Casimir bounds for a Heisenberg magnet on an infinite decorated chain of five sites per cell

Site i has spin sᵢ and spin vector Sᵢ (ħ = 1). H is the sum of h over all shifts of the site numbers by multiples of 5. Enclose the ground-state energy per cell, e₀, for
  (a) h = 2S₁·S₅ + 3S₂·S₃ + 3S₂·S₅ + S₂·S₇ + 2S₄·S₅ + S₄·S₉, with all spins 1/2
  (b) h = S₁·S₅ + S₂·S₃ + 2S₂·S₅ + 3S₂·S₇ + 3S₄·S₅ + 3S₄·S₉, with all spins 3/2
  (c) h = 5S₁·S₅ + 5S₂·S₃ + 2S₂·S₅ + S₂·S₇ + S₄·S₅ + 5S₄·S₉, with all spins 3/2
  (d) h = 2S₁·S₅ + S₂·S₃ + 3S₂·S₅ + S₂·S₇ + 2S₄·S₅ + 3S₄·S₉, with all spins 1

Bounds are rounded outwards (lower ones down, upper ones up). Percentages come from the rounded numbers as printed.

(a) Giving each term its own lowest eigenvalue, e₀ ≥ −9. Larger blocks can do better, and the addition of angular momenta solves some of them. Translates of a term count as the same term.

If the spins of two groups of sites add up to p ≥ q, the scalar product of their spin vectors is at least −q(p + 1). Allowing stars (a site with some of its neighbours), write h as the sum of the left sides in
  2S₂·S₃ ≥ −2·(1/2)·(3/2) = −3/2
  (1/2)S₂·(S₃ + S₅) ≥ −(1/2)·(1/2)·2 = −1/2
  (1/2)S₇·(S₂ + S₈ + S₁₀ + S₁₂) ≥ −(1/2)·(1/2)·3 = −3/4
  (1/2)S₉·(S₄ + S₁₄) ≥ −1/2
  2S₅·(S₁ + S₂ + S₄) ≥ −2·(1/2)·(5/2) = −5/2
The shared terms add up: 2 + 1/2 + 1/2 = 3 for S₂·S₃; 1/2 + 1/2 + 2 = 3 for S₂·S₅; (1/2)·2 = 1 for S₂·S₇, S₄·S₉. So e₀ ≥ −23/4 = −5.75.

For an upper bound, take the state, repeated every ten sites, with
  S₁₁ + S₁₄ (spin 1) and S₉ + S₁₅ (spin 1) coupled to spin 0, with scalar product −2
  S₈ + S₁₀ (spin 1) and S₆ + S₇ (spin 1) coupled to spin 0, with scalar product −2
  the singlet S₂·S₃ = −3/4
In a group of sites at its largest spin p, Sᵢ acts as sᵢ/p times the group's spin, and an inner bond gives sᵢsⱼ. A bond between separate factors of the state gives ⟨Sᵢᶻ⟩⟨Sⱼᶻ⟩. Two cells give e₀ ≤ [2·(−1/2) + 3·(−3/4) + 2·(−1/2) + 2·(−1/2) + 3·(−1/2) + 3·(−1/2) − 1/2]/2 = −35/8 = −4.375.

Hence −5.75 ≤ e₀ ≤ −4.375, a gap of 31% of the trial energy's depth below the spectrum's mean (at 0).

(b) Term by term, e₀ ≥ −195/4.

Allowing stars, write h as the sum of the left sides in
  (1/2)S₄·S₅ ≥ −(1/2)·(3/2)·(5/2) = −15/8
  (1/2)S₇·(S₂ + S₁₂) ≥ −(1/2)·(3/2)·4 = −3
  S₇·(S₂ + S₈ + S₁₀ + S₁₂) ≥ −(3/2)·7 = −21/2
  (3/2)S₉·(S₄ + S₁₀ + S₁₄) ≥ −(3/2)·(3/2)·(11/2) = −99/8
  S₅·(S₁ + S₂ + S₄) ≥ −(3/2)·(11/2) = −33/4
Here 1/2 + 3/2 + 1 = 3 for S₄·S₅; (1/2)·2 + 1·2 = 3 for S₂·S₇; 1 + 1 = 2 for S₂·S₅; (3/2)·2 = 3 for S₄·S₉. So e₀ ≥ −36.

For an upper bound, take the state, repeated every ten sites, with
  S₁ᶻ = S₁₀ᶻ = S₂ᶻ = S₄ᶻ = S₈ᶻ = 3/2, S₃ᶻ = S₅ᶻ = S₆ᶻ = S₇ᶻ = S₉ᶻ = −3/2
Two cells give e₀ ≤ [(3/2)·(−3/2) + (3/2)·(−3/2) + 2·(3/2)·(−3/2) + 3·(3/2)·(−3/2) + 3·(3/2)·(−3/2) + 3·(3/2)·(−3/2) + (−3/2)·(3/2) + (−3/2)·(3/2) + 2·(−3/2)·(3/2) + 3·(−3/2)·(3/2) + 3·(−3/2)·(3/2) + 3·(−3/2)·(3/2)]/2 = −117/4 = −29.25.

Hence −36 ≤ e₀ ≤ −29.25, a gap of 23% of the trial energy's depth below the spectrum's mean (at 0).

(c) Term by term, e₀ ≥ −285/4.

Allowing stars, write h as the sum of the left sides in
  (7/2)S₁·S₅ ≥ −(7/2)·(3/2)·(5/2) = −105/8
  (9/2)S₂·S₃ ≥ −(9/2)·(3/2)·(5/2) = −135/8
  (1/2)S₇·(S₂ + S₈ + S₁₀ + S₁₂) ≥ −(1/2)·(3/2)·7 = −21/4
  (5/2)S₉·(S₄ + S₁₄) ≥ −(5/2)·(3/2)·4 = −15
  (1/2)S₅·(S₁ + S₂) ≥ −3
  S₅·(S₁ + S₂ + S₄) ≥ −33/4
Here 7/2 + 1/2 + 1 = 5 for S₁·S₅; 9/2 + 1/2 = 5 for S₂·S₃; (1/2)·2 = 1 for S₂·S₇; 1/2 + 1/2 + 1 = 2 for S₂·S₅; (5/2)·2 = 5 for S₄·S₉. So e₀ ≥ −123/2 = −61.5.

For an upper bound, take the state, repeated every ten sites, with
  the singlets S₁·S₅ = S₂·S₃ = S₆·S₁₀ = S₇·S₈ = −15/4
  S₄ᶻ = 3/2, S₉ᶻ = −3/2
Two cells give e₀ ≤ [5·(−15/4) + 5·(−15/4) + 5·(3/2)·(−3/2) + 5·(−15/4) + 5·(−15/4) + 5·(−3/2)·(3/2)]/2 = −195/4 = −48.75.

Hence −61.5 ≤ e₀ ≤ −48.75, a gap of 26% of the trial energy's depth below the spectrum's mean (at 0).

(d) Term by term, e₀ ≥ −24.

Allowing stars, write h as the sum of the left sides in
  (1/2)S₂·(S₃ + S₅) ≥ −(1/2)·1·3 = −3/2
  (1/2)S₇·(S₂ + S₈ + S₁₀ + S₁₂) ≥ −(1/2)·1·5 = −5/2
  (3/2)S₉·(S₄ + S₁₄) ≥ −(3/2)·1·3 = −9/2
  2S₅·(S₁ + S₂ + S₄) ≥ −2·1·4 = −8
Here 1/2 + 1/2 = 1 for S₂·S₃; 1/2 + 1/2 + 2 = 3 for S₂·S₅; (1/2)·2 = 1 for S₂·S₇; (3/2)·2 = 3 for S₄·S₉. So e₀ ≥ −33/2 = −16.5.

For an upper bound, take the state, repeated every ten sites, with
  S₁ + S₂ + S₄ (spin 3) and S₅ coupled to spin 2 up, with scalar product −4 and ⟨S₁ᶻ⟩ = ⟨S₂ᶻ⟩ = ⟨S₄ᶻ⟩ = 8/9, ⟨S₅ᶻ⟩ = −2/3
  S₁₀ and S₆ + S₇ (spin 2) coupled to spin 1 down, with scalar product −3 and ⟨S₆ᶻ⟩ = ⟨S₇ᶻ⟩ = −3/4, ⟨S₁₀ᶻ⟩ = 1/2
  S₃ᶻ = S₉ᶻ = −1, S₈ᶻ = 1
The moments follow from a rule: if spins p and q are coupled to total spin S with Sᶻ = S, the first has the mean z component [S(S+1) + p(p+1) − q(q+1)]/(2S + 2). Two cells give e₀ ≤ [2·(−4/3) + (8/9)·(−1) + 3·(−4/3) + (8/9)·(−3/4) + 2·(−4/3) + 3·(8/9)·(−1) + 2·(−3/2) − 3/4 + 3·(−3/2) + (−3/4)·(8/9) + 2·(−1)·(1/2) + 3·(−1)·(8/9)]/2 = −941/72 ≤ −13.0694.

Hence −16.5 ≤ e₀ ≤ −13.0694, a gap of 26% of the trial energy's depth below the spectrum's mean (at 0).